Density-matrix bounds for alane (AlH₃) along its umbrella motion at Al, (6e, 7o)

The model geometry is planar D3h, with these bond lengths in Å: each Al–H 1.59. The three bonds of Al make equal angles θ with a plane through it, and are tilted rigidly, at fixed azimuths, to θ = 0°, 10°, 15°, 20°, 25°, 30° and 40°. At each point H is the Coulomb Hamiltonian of 6 electrons in the 7 natural orbitals of a ¹A′ CASSCF/cc-pVDZ solution, with 5 inner orbitals (4 a′, 1 a″) kept full. This finite model is defined by its integrals in double precision, and its lower bounds say nothing about the continuum.

Orbitals at 10° (Cs labels; main atomic weights; outer means beyond the valence shells):
1 (a′): σ(Al–H); Al 3s 48%, H2/H3 1s 27%
2 (a′): σ(Al–H1); Al 3p 37%, H1 1s 35%
3 (a″): σ(Al–H2, Al–H3); H2/H3 1s 62%, Al 3p 37%
4 (a′): σ*(Al–H); Al 3s 48%, H2/H3 1s 29%
5 (a″): σ*(Al–H2, Al–H3); Al 3p 56%, H2/H3 1s 36%
6 (a′): σ*(Al–H1); Al 3p 57%, H1 1s 22%
7 (a′): outer Al d

E(θ) is H's lowest singlet eigenvalue, in millihartree (mEh) from −243.623 hartree. The correlation energy will mean its depth below the restricted Hartree–Fock solution of H that is reached from Φ, the closed-shell determinant of these orbitals with most weight in that state. How do the lower bounds hold up along this path, and do MP2 or coupled cluster fall below them?

Energy bounds are rounded outwards (lower ones down, upper ones up), and MP2, CCSD and CCSD(T) energies towards E. The bounds' gaps, and the percentages that follow, come from the printed numbers.

⟨H⟩ is linear in the one- and two-electron density matrices (the moments), so its minimum under conditions that every state obeys is a lower bound, here certified in interval arithmetic. The minimizing moments are called the optimum. With annihilators a, occupations n = a†a and their total N, ⟨B†B⟩ ≥ 0 for any linear combination B of monomials aa (D), a†a† (Q) or a†a (G). For aaa (T1) or a†aa (T2), the three-electron terms cancel in ⟨B†B + BB†⟩ ≥ 0. The moments are spin-invariant, and obey the sum rules ⟨X(N − 6)⟩ = ⟨XS_z⟩ = 0 for X = 1 or a†a.

Full CI gives the trial state Ψ (¹A′), which is numerically exact, so the gaps below are the lower bounds' own slack.
θ | natural occupations | weight of Φ | correlation energy | E ≤
0° | 1.98 1.97 1.97 0.03 0.02 0.02 0.00 | 0.96 | 45.9 | −54.098
10° | 1.98 1.97 1.97 0.03 0.02 0.02 0.00 | 0.96 | 47.4 | −47.244
15° | 1.98 1.97 1.97 0.04 0.02 0.02 0.00 | 0.96 | 49.1 | −38.592
20° | 1.98 1.97 1.97 0.04 0.02 0.02 0.01 | 0.96 | 51.7 | −26.294
25° | 1.97 1.96 1.96 0.04 0.03 0.02 0.01 | 0.95 | 54.9 | −10.145
30° | 1.97 1.96 1.96 0.05 0.03 0.03 0.01 | 0.94 | 59.0 | 10.128
40° | 1.96 1.94 1.94 0.07 0.04 0.04 0.01 | 0.92 | 70.0 | 64.516

Lower bounds, with each gap as a share of the correlation energy:
θ | DQ | DQG | DQG+T1 | DQG+T1+T2
0° | −93.9 (87%) | −59.29 (11%) | −55.075 (2.1%) | −54.137 (0.085%)
10° | −87.6 (85%) | −52.21 (10%) | −48.156 (1.9%) | −47.281 (0.078%)
15° | −80.3 (85%) | −43.38 (9.8%) | −39.474 (1.8%) | −38.628 (0.073%)
20° | −70.8 (86%) | −30.99 (9.1%) | −27.196 (1.7%) | −26.331 (0.072%)
25° | −59.4 (90%) | −14.84 (8.6%) | −11.131 (1.8%) | −10.184 (0.071%)
30° | −46.5 (96%) | 5.37 (8.1%) | 8.981 (1.9%) | 10.082 (0.078%)
40° | −20.9 (122%) | 59.36 (7.4%) | 62.746 (2.5%) | 64.438 (0.11%)
mean seconds | 0.09 | 0.1 | 0.3 | 1.9

Next is the DQG optimum, uncertified. An eigenvalue is the least value of a condition's mean square over B with coefficients of norm 1 (– if above −10⁻⁵).
θ | DQG gap | largest difference from Ψ's occupations | T1 eigenvalue | T2 eigenvalue | gap closed by T1
0° | 5.192 | 0.0044 | −0.0077 | −0.010 | 81%
10° | 4.966 | 0.0041 | −0.0073 | −0.0099 | 82%
15° | 4.788 | 0.0039 | −0.0068 | −0.0095 | 82%
20° | 4.696 | 0.0047 | −0.0062 | −0.0087 | 81%
25° | 4.695 | 0.0054 | −0.0059 | −0.0082 | 79%
30° | 4.758 | 0.0061 | −0.0058 | −0.0081 | 76%
40° | 5.156 | 0.0087 | −0.0064 | −0.0088 | 66%

At 0°, where the DQG gap is largest in mEh, Ψ has the leading weights |2220000⟩ 0.964, |1121010⟩ 0.0048, |2111100⟩ 0.0042 (digits are occupations of that point's natural orbitals, in order). The DQG optimum violates T1, for example on orbitals 2 [σ(Al–H1)], 3 [σ(Al–H2, Al–H3)], 4 [σ*(Al–H)] and 5 [σ*(Al–H2, Al–H3)]. Take B₁ = a₃↑a₂↓a₂↑, B₂ = a₅↓a₅↑a₃↑ and B₃ = a₄↓a₄↑a₃↑ (braces are anticommutators).
rounded mean of | Ψ | DQG
{B₁†, B₁} = n₂↑n₂↓n₃↑ + (1−n₂↑)(1−n₂↓)(1−n₃↑) = 1 − n₂↑ − n₂↓ − n₃↑ + n₂↑n₂↓ + n₂↑n₃↑ + n₂↓n₃↑ | 0.9696 | 0.9773
{B₂†, B₂} = n₃↑n₅↑n₅↓ + (1−n₃↑)(1−n₅↑)(1−n₅↓) | 0.0073 | 0.0057
{B₃†, B₃} = n₃↑n₄↑n₄↓ + (1−n₃↑)(1−n₄↑)(1−n₄↓) | 0.0101 | 0.0052
{B₁†, B₂} = [n₃↑ + (1−n₃↑)]a†₂↑a†₂↓a₅↓a₅↑ = a†₂↑a†₂↓a₅↓a₅↑ | −0.0189 | −0.0070
{B₁†, B₃} = [n₃↑ + (1−n₃↑)]a†₂↑a†₂↓a₄↓a₄↑ = a†₂↑a†₂↓a₄↓a₄↑ | −0.0607 | −0.0677
{B₂†, B₃} = [n₃↑ + (1−n₃↑)]a†₅↑a†₅↓a₄↓a₄↑ = a†₅↑a†₅↓a₄↓a₄↑ | 0.0047 | 0.0048
For B = B₁ − 6B₂ + 11B₃, the last column gives ⟨B†B + BB†⟩ = 0.9773 + 36×0.0057 + 121×0.0052 + 12×0.0070 − 22×0.0677 − 132×0.0048 = −0.2273, against 0.7255 in Ψ. Alone, this 3×3 block gives E ≥ −59.25, closing 0.8% of the gap.

That optimum also violates T2, for example on orbitals 4 [σ*(Al–H)], 5 [σ*(Al–H2, Al–H3)] and 6 [σ*(Al–H1)]. Take B₁ = a†₄↓a₆↑a₅↑ and B₂ = a†₅↓a₆↑a₄↑.
rounded mean of | Ψ | DQG
{B₁†, B₁} = (1−n₄↓)n₅↑n₆↑ + n₄↓(1−n₅↑)(1−n₆↑) = n₄↓ − n₄↓n₅↑ − n₄↓n₆↑ + n₅↑n₆↑ | 0.0087 | 0.0077
{B₂†, B₂} = n₄↑(1−n₅↓)n₆↑ + (1−n₄↑)n₅↓(1−n₆↑) | 0.0041 | 0.0018
{B₁†, B₂} = −[n₆↑ + (1−n₆↑)]a†₅↑a†₅↓a₄↓a₄↑ = −a†₅↑a†₅↓a₄↓a₄↑ | −0.0047 | −0.0048
In the last column the cross term's size exceeds the Cauchy–Schwarz limit √(0.0077×0.0018) = 0.0037. For B = B₁ + 2B₂, ⟨B†B + BB†⟩ = 0.0077 + 4×0.0018 − 4×0.0048 = −0.0043, against 0.0063 in Ψ. Alone, this 2×2 block gives E ≥ −59.27, closing 0.4% of the gap.

At 10°, Ψ has the leading weights |2220000⟩ 0.962, |1121010⟩ 0.0052, |2111100⟩ 0.0043. The DQG optimum violates T1, for example on orbitals 2 [σ(Al–H1)], 3 [σ(Al–H2, Al–H3)], 4 [σ*(Al–H)] and 5 [σ*(Al–H2, Al–H3)]. Take B₁ = a₃↑a₂↓a₂↑, B₂ = a₅↓a₅↑a₃↑ and B₃ = a₄↓a₄↑a₃↑.
rounded mean of | Ψ | DQG
{B₁†, B₁} = n₂↑n₂↓n₃↑ + (1−n₂↑)(1−n₂↓)(1−n₃↑) = 1 − n₂↑ − n₂↓ − n₃↑ + n₂↑n₂↓ + n₂↑n₃↑ + n₂↓n₃↑ | 0.9679 | 0.9752
{B₂†, B₂} = n₃↑n₅↑n₅↓ + (1−n₃↑)(1−n₅↑)(1−n₅↓) | 0.0076 | 0.0062
{B₃†, B₃} = n₃↑n₄↑n₄↓ + (1−n₃↑)(1−n₄↑)(1−n₄↓) | 0.0107 | 0.0060
{B₁†, B₂} = [n₃↑ + (1−n₃↑)]a†₂↑a†₂↓a₅↓a₅↑ = a†₂↑a†₂↓a₅↓a₅↑ | −0.0194 | −0.0082
{B₁†, B₃} = [n₃↑ + (1−n₃↑)]a†₂↑a†₂↓a₄↓a₄↑ = a†₂↑a†₂↓a₄↓a₄↑ | −0.0614 | −0.0684
{B₂†, B₃} = [n₃↑ + (1−n₃↑)]a†₅↑a†₅↓a₄↓a₄↑ = a†₅↑a†₅↓a₄↓a₄↑ | 0.0048 | 0.0052
For B = B₁ − 7B₂ + 11B₃, the last column gives ⟨B†B + BB†⟩ = 0.9752 + 49×0.0062 + 121×0.0060 + 14×0.0082 − 22×0.0684 − 154×0.0052 = −0.1858, against 0.8166 in Ψ. Alone, this 3×3 block gives E ≥ −52.18, closing 0.6% of the gap.

That optimum also violates T2, for example on orbitals 4 [σ*(Al–H)], 5 [σ*(Al–H2, Al–H3)] and 6 [σ*(Al–H1)]. Take B₁ = a†₄↓a₆↑a₅↑ and B₂ = a†₅↓a₆↑a₄↑.
rounded mean of | Ψ | DQG
{B₁†, B₁} = (1−n₄↓)n₅↑n₆↑ + n₄↓(1−n₅↑)(1−n₆↑) = n₄↓ − n₄↓n₅↑ − n₄↓n₆↑ + n₅↑n₆↑ | 0.0089 | 0.0081
{B₂†, B₂} = n₄↑(1−n₅↓)n₆↑ + (1−n₄↑)n₅↓(1−n₆↑) | 0.0044 | 0.0022
{B₁†, B₂} = −[n₆↑ + (1−n₆↑)]a†₅↑a†₅↓a₄↓a₄↑ = −a†₅↑a†₅↓a₄↓a₄↑ | −0.0048 | −0.0052
In the last column the cross term's size exceeds the Cauchy–Schwarz limit √(0.0081×0.0022) = 0.0042. For B = B₁ + 2B₂, ⟨B†B + BB†⟩ = 0.0081 + 4×0.0022 − 4×0.0052 = −0.0039, against 0.0073 in Ψ. Alone, this 2×2 block gives E ≥ −52.19, closing 0.4% of the gap.

At 40°, Ψ has the leading weights |2220000⟩ 0.923, |1211010⟩ 0.012, |1121100⟩ 0.010. The DQG optimum violates T1, for example on orbitals 1 [σ(Al–H)], 3 [σ(Al–H1)], 4 [σ*(Al–H)], 5 [σ*(Al–H2, Al–H3)] and 6 [σ*(Al–H1)]. Take B₁ = a₆↑a₅↑a₃↓ and B₂ = a₅↑a₄↑a₁↓.
rounded mean of | Ψ | DQG
{B₁†, B₁} = n₃↓n₅↑n₆↑ + (1−n₃↓)(1−n₅↑)(1−n₆↑) = 1 − n₃↓ − n₅↑ − n₆↑ + n₃↓n₅↑ + n₃↓n₆↑ + n₅↑n₆↑ | 0.0148 | 0.0208
{B₂†, B₂} = n₁↓n₄↑n₅↑ + (1−n₁↓)(1−n₄↑)(1−n₅↑) | 0.0068 | 0.0016
{B₁†, B₂} = −[n₅↑ + (1−n₅↑)]a†₃↓a†₆↑a₄↑a₁↓ = −a†₃↓a†₆↑a₄↑a₁↓ | −0.0085 | −0.0098
In the last column the cross term's size exceeds the Cauchy–Schwarz limit √(0.0208×0.0016) = 0.0058. For B = B₁ + 2B₂, ⟨B†B + BB†⟩ = 0.0208 + 4×0.0016 − 4×0.0098 = −0.0120, against 0.0080 in Ψ. Alone, this 2×2 block, the better of two tried, gives E ≥ 59.42, closing 1.2% of the gap.

MP2, CCSD (iterated from the CISD amplitudes) and CCSD(T) are floating-point values for the same H, on the restricted Hartree–Fock solution that Φ relaxes to.
θ | HOMO–LUMO gap (hartree) | MP2 | CCSD | CCSD(T)
0° | 0.81 | −38.5 | −53.85 | −54.016
10° | 0.80 | −31.0 | −47.01 | −47.168
15° | 0.77 | −21.6 | −38.37 | −38.523
20° | 0.73 | −8.1 | −26.08 | −26.232
25° | 0.68 | 9.6 | −9.93 | −10.091
30° | 0.62 | 31.7 | 10.35 | 10.172
40° | 0.51 | 91.2 | 64.76 | 64.530
All the values shown lie above the upper bounds, and so above E.

One point's lower bound and another's upper bound enclose E(40°) − E(0°), which the trial energies put at 118.614.
conditions | at least | at most | width over that
DQG | 59.36 − (−54.098) = 113.458 | 64.516 − (−59.29) = 123.806 | 8.7%
DQG+T1 | 62.746 − (−54.098) = 116.844 | 64.516 − (−55.075) = 119.591 | 2.3%
DQG+T1+T2 | 64.438 − (−54.098) = 118.536 | 64.516 − (−54.137) = 118.653 | 0.099%
DQG proves that 0° is the lowest of these points in this orbital space, whereas DQ cannot rule out 10°, 15°, 20° or 25°.